Anticommutation bounds for the Kitaev–Ising model on a 12-site fragment of the triangular lattice

With Pauli matrices X, Y, Z on 12 sites, H is the sum of
ZᵢZⱼ − 3XᵢXⱼ on i–j = 1–8, 2–3, 5–12, 6–7, 10–11
ZᵢZⱼ − 3YᵢYⱼ on i–j = 1–2, 4–10, 5–6, 7–8, 11–12
−2ZᵢZⱼ on i–j = 1–7, 2–8, 3–9, 5–11, 6–12
Bound its lowest eigenvalue E₀.

Bounds, including those on the stars' eigenvalues, are rounded outwards (lower ones down, upper ones up). Percentages come from the printed bounds.

The 25 terms alone give E₀ ≥ −10×1 − 10×3 − 5×2 = −50. If strings P anticommute in pairs, (Σ cP)² = Σ c². Split H into such groups, and add up their minima:
  −3X₁X₈ − 3Y₁Y₂ − 2Z₂Z₈ ≥ −√22
  −3X₂X₃ − 2Z₃Z₉ ≥ −√13
  −3X₅X₁₂ − 3Y₅Y₆ − 2Z₆Z₁₂ ≥ −√22
  −3X₆X₇ − 3Y₇Y₈ − 2Z₁Z₇ ≥ −√22
  Z₁₀Z₁₁ − 3Y₄Y₁₀ ≥ −√10
  −3X₁₀X₁₁ − 3Y₁₁Y₁₂ − 2Z₅Z₁₁ ≥ −√22
  the 9 terms left, one by one, ≥ −9
So E₀ ≥ −9×1 − 4×√22 − √13 − √10 ≥ −34.530.

Halving some terms between two groups does better:
  Z₁Z₈ − 1.5Y₇Y₈ ≥ −√3.25
  −1.5X₁X₈ − 1.5Y₁Y₂ − 2Z₂Z₈ ≥ −√8.5
  −1.5X₁X₈ − 1.5Y₇Y₈ − 2Z₁Z₇ ≥ −√8.5
  Z₂Z₃ − 1.5Y₁Y₂ ≥ −√3.25
  −1.5X₂X₃ + Z₁Z₂ ≥ −√3.25
  −1.5X₂X₃ − 2Z₃Z₉ ≥ −2.5
  Z₅Z₁₂ − 1.5Y₅Y₆ ≥ −√3.25
  −1.5X₅X₁₂ + Z₁₁Z₁₂ ≥ −√3.25
  −1.5X₅X₁₂ − 1.5Y₁₁Y₁₂ − 2Z₆Z₁₂ ≥ −√8.5
  Z₆Z₇ − 1.5Y₅Y₆ ≥ −√3.25
  −1.5X₆X₇ + Z₅Z₆ ≥ −√3.25
  −1.5X₆X₇ + Z₇Z₈ ≥ −√3.25
  Z₁₀Z₁₁ − 1.5Y₄Y₁₀ ≥ −√3.25
  −1.5X₁₀X₁₁ − 1.5Y₄Y₁₀ ≥ −√4.5
  −1.5X₁₀X₁₁ − 1.5Y₁₁Y₁₂ − 2Z₅Z₁₁ ≥ −√8.5
  Z₄Z₁₀ ≥ −1
So E₀ ≥ −9×√3.25 − 4×√8.5 − 2.5 − √4.5 − 1 ≥ −33.509.

Or split H into stars, each with half of each of one site's bonds. Their lowest eigenvalues are at least −3.099 for {1,2,5,6,7,8,11,12}, −2.303 for {3}, −2 for {4}, −1 for {9} and −2.68 for {10}, so E₀ ≥ −32.775.

From above, take a stabilizer state with Y₄Y₁₀ = Z₃Z₉ = +1 and Z₁Z₈ = Z₂Z₃ = Z₅Z₁₂ = Z₆Z₇ = Z₁Z₂ = Z₄Z₁₀ = Z₅Z₆ = Z₇Z₈ = Z₁₁Z₁₂ = −1. Then Z₁Z₇ = Z₁Z₈·Z₇Z₈ = +1, Z₂Z₈ = Z₁Z₈·Z₁Z₂ = +1, Z₅Z₁₁ = Z₅Z₁₂·Z₁₁Z₁₂ = +1 and Z₆Z₁₂ = Z₅Z₁₂·Z₅Z₆ = +1. The other 10 terms average 0, as each anticommutes with one of these (X₁X₈ with Z₁Z₂, X₂X₃ with Z₁Z₂, X₅X₁₂ with Z₅Z₆, X₆X₇ with Z₅Z₆, Z₁₀Z₁₁ with Y₄Y₁₀, X₁₀X₁₁ with Z₄Z₁₀, Y₁Y₂ with Z₁Z₈, Y₅Y₆ with Z₅Z₁₂, …). So E₀ ≤ −3 − 5×2 − 9×1 = −22.

A Lanczos vector on 4096 states certifies E₀ ≤ −29.16834. Relative to that upper bound, the groups are 15% off, the stars 12% and the stabilizer state 25%. A moment bound minimizes ⟨H⟩ requiring only ⟨O†O⟩ ≥ 0, for O in the span of 1 and:
  the 36 single Paulis (176 moments after symmetry): no gain over −50
  the 25 terms, knowing only which anticommute (Lovász): E₀ ≥ −32.237, 11% off
  the terms, with their true products (265 moments): E₀ ≥ −32.072, 10% off
  + all strings on a site or bond (1611 moments, 2 s): E₀ ≥ −29.885, 2.5% off
  + products of touching terms (2463 moments, 5 s): E₀ ≥ −29.371, 0.69% off

Uncertified means of each type of term:
term | Lovász | last relaxation | a ground state
ZZ on 1–8, 2–3, 5–12, … | −0.755 | −0.623 | −0.590
XX | 0.588 | 0.447 | 0.420
ZZ on 1–2, 4–10, 5–6, … | −0.809 | −0.813 | −0.838
YY | 0.645 | 0.616 | 0.625
ZZ on 1–7, 2–8, 3–9, … | 0.593 | 0.626 | 0.635